Solvable potentials from below for a quartic single well

(a) A particle on the line has H = −d²/dx² + V with V = x⁴ − x³ − 2x (ħ²/2m = 1). E₀ < E₁ < … are its levels. Bound the first levels from below, each by its own solvable potential, and enclose the spacing E₁ − E₀.
(b) As in (a), with V = x⁴ − 2x³ − 2x.

Bounds are rounded outwards (lower ones down, upper ones up). Percentages and bounds on E₁ − E₀ come from the rounded numbers as printed.

(a) By the min–max principle, V ≥ V₀ + C everywhere puts each level at least C above the matching level of V₀. The best V₀ can differ for each n.

Level n = 0. The harmonic potential V₀ = 36x²/25 − 72x/25 has levels eₙ = (6/5)(2n + 1) − 36/25. Since
  V − V₀ + 4/5 = x⁴ − x³ − 36x²/25 + 22x/25 + 4/5 = (x² − x/2 − 7/8)² + (3/50)(x + 1/24)² + 329/9600 ≥ 0
min–max gives E₀ ≥ −6/25 − 4/5 = −26/25.

Level n = 1. The harmonic potential V₀ = 16x²/9 − 80x/27 has levels eₙ = (4/3)(2n + 1) − 100/81. Since
  V − V₀ + 6/5 = x⁴ − x³ − 16x²/9 + 26x/27 + 6/5 = (x² − x/2 − 13/12)² + (5/36)(x − 13/30)² + 1/3240 ≥ 0
min–max gives E₁ ≥ 224/81 − 6/5 = 634/405.

Level n = 2. The harmonic potential V₀ = 361x²/144 − 361x/108 has levels eₙ = (19/12)(2n + 1) − 361/324. Since
  V − V₀ + 2 = x⁴ − x³ − 361x²/144 + 145x/108 + 2 = (x² − x/2 − 7/5)² + (31/720)(x − 2/3)² + 169/8100 ≥ 0
min–max gives E₂ ≥ 551/81 − 2 = 389/81.

Upper bounds. The eigenvalues of H on any two-dimensional subspace, its Ritz values, lie above E₀ and E₁ in turn. Take φ = e^(−7(x − 1/2)²/8) and the orthogonal χ = (x − 1/2)φ. Matrix elements are taken as (g, Hh) = ∫(g′h′ + Vgh). Averaging over the normalized φ², x is Gaussian with mean 1/2 and variance 2/7, so ⟨x⟩ = 1/2, ⟨x²⟩ = 15/28, ⟨x³⟩ = 31/56, ⟨x⁴⟩ = 577/784, ⟨x⁵⟩ = 1569/1568 and ⟨x⁶⟩ = 34063/21952. Then
  (φ, Hφ) = ⟨x⁴ − x³ + 49x²/16 − 81x/16 + 49/64⟩ = 577/784 − 31/56 + 105/64 − 81/32 + 49/64 = 45/784
  (φ, Hχ) = ⟨x⁵ − 3x⁴/2 + 57x³/16 − 211x²/32 + 99x/64 + 63/128⟩ = 1569/1568 − 1731/1568 + 1767/896 − 3165/896 + 99/128 + 63/128 = −39/98
  (χ, Hχ) = ⟨x⁶ − 2x⁵ + 69x⁴/16 − 67x³/8 + 99x²/32 + 47x/32 + 81/256⟩ = 34063/21952 − 1569/784 + 39813/12544 − 2077/448 + 1485/896 + 47/64 + 81/256 = 2185/2744
  ‖χ‖² = ⟨x² − x + 1/4⟩ = 15/28 − 1/2 + 1/4 = 2/7
The Ritz values solve (E − 45/784)(E − 2185/784) = 1521/2744, so E₀ ≤ 1115/784 − √((535/392)² + 1521/2744) < −0.13 and E₁ ≤ 1115/784 + √((535/392)² + 1521/2744) < 2.98.

So −1.04 ≤ E₀ ≤ −0.13 and 1.56 ≤ E₁ ≤ 2.98, which gives 1.69 ≤ E₁ − E₀ ≤ 4.02. Numerically (not certified) the levels are −0.229, 2.866 and 6.383, so the lower bounds −1.04, 1.56 and 4.80 miss by 26%, 42% and 51% of the first spacing.

(b) Level n = 0. The harmonic potential V₀ = 16x²/9 − 128x/27 has levels eₙ = (4/3)(2n + 1) − 256/81. Since
  V − V₀ + 2 = x⁴ − 2x³ − 16x²/9 + 74x/27 + 2 = (x² − x − 7/5)² + (1/45)(x − 4/3)² + 1/2025 ≥ 0
min–max gives E₀ ≥ −148/81 − 2 = −310/81.

Level n = 1. With the same comparison to V₀ = 16x²/9 − 128x/27, min–max gives E₁ ≥ 68/81 − 2 = −94/81.

Level n = 2. The harmonic potential V₀ = 25x²/9 − 50x/9 has levels eₙ = (5/3)(2n + 1) − 25/9. Since
  V − V₀ + 38/9 = x⁴ − 2x³ − 25x²/9 + 32x/9 + 38/9 = (x² − x − 2)² + (2/9)(x − 1)² ≥ 0
min–max gives E₂ ≥ 50/9 − 38/9 = 4/3.

Upper bounds. Take φ = e^(−3(x − 1)²/4) and the orthogonal χ = (x − 1)φ. Averaging over the normalized φ², x is Gaussian with mean 1 and variance 1/3, so ⟨x⟩ = 1, ⟨x²⟩ = 4/3, ⟨x³⟩ = 2, ⟨x⁴⟩ = 10/3, ⟨x⁵⟩ = 6 and ⟨x⁶⟩ = 104/9. Then
  (φ, Hφ) = ⟨x⁴ − 2x³ + 9x²/4 − 13x/2 + 9/4⟩ = 10/3 − 4 + 3 − 13/2 + 9/4 = −23/12
  (φ, Hχ) = ⟨x⁵ − 3x⁴ + 17x³/4 − 35x²/4 + 29x/4 − 3/4⟩ = 6 − 10 + 17/2 − 35/3 + 29/4 − 3/4 = −2/3
  (χ, Hχ) = ⟨x⁶ − 4x⁵ + 29x⁴/4 − 13x³ + 29x²/2 − 5x + 1/4⟩ = 104/9 − 24 + 145/6 − 26 + 58/3 − 5 + 1/4 = 11/36
  ‖χ‖² = ⟨x² − 2x + 1⟩ = 4/3 − 2 + 1 = 1/3
The Ritz values solve (E + 23/12)(E − 11/12) = 4/3, so E₀ ≤ −1/2 − √((17/12)² + 4/3) = −1/2 − √481/12 < −2.3 and E₁ ≤ −1/2 + √((17/12)² + 4/3) = √481/12 − 1/2 < 1.4.

So −3.9 ≤ E₀ ≤ −2.3 and −1.2 ≤ E₁ ≤ 1.4, which gives 1.1 ≤ E₁ − E₀ ≤ 5.3. Numerically (not certified) the levels are −2.51, 1.09 and 4.17, so the lower bounds −3.9, −1.2 and 1.3 miss by 39%, 64% and 80% of the first spacing.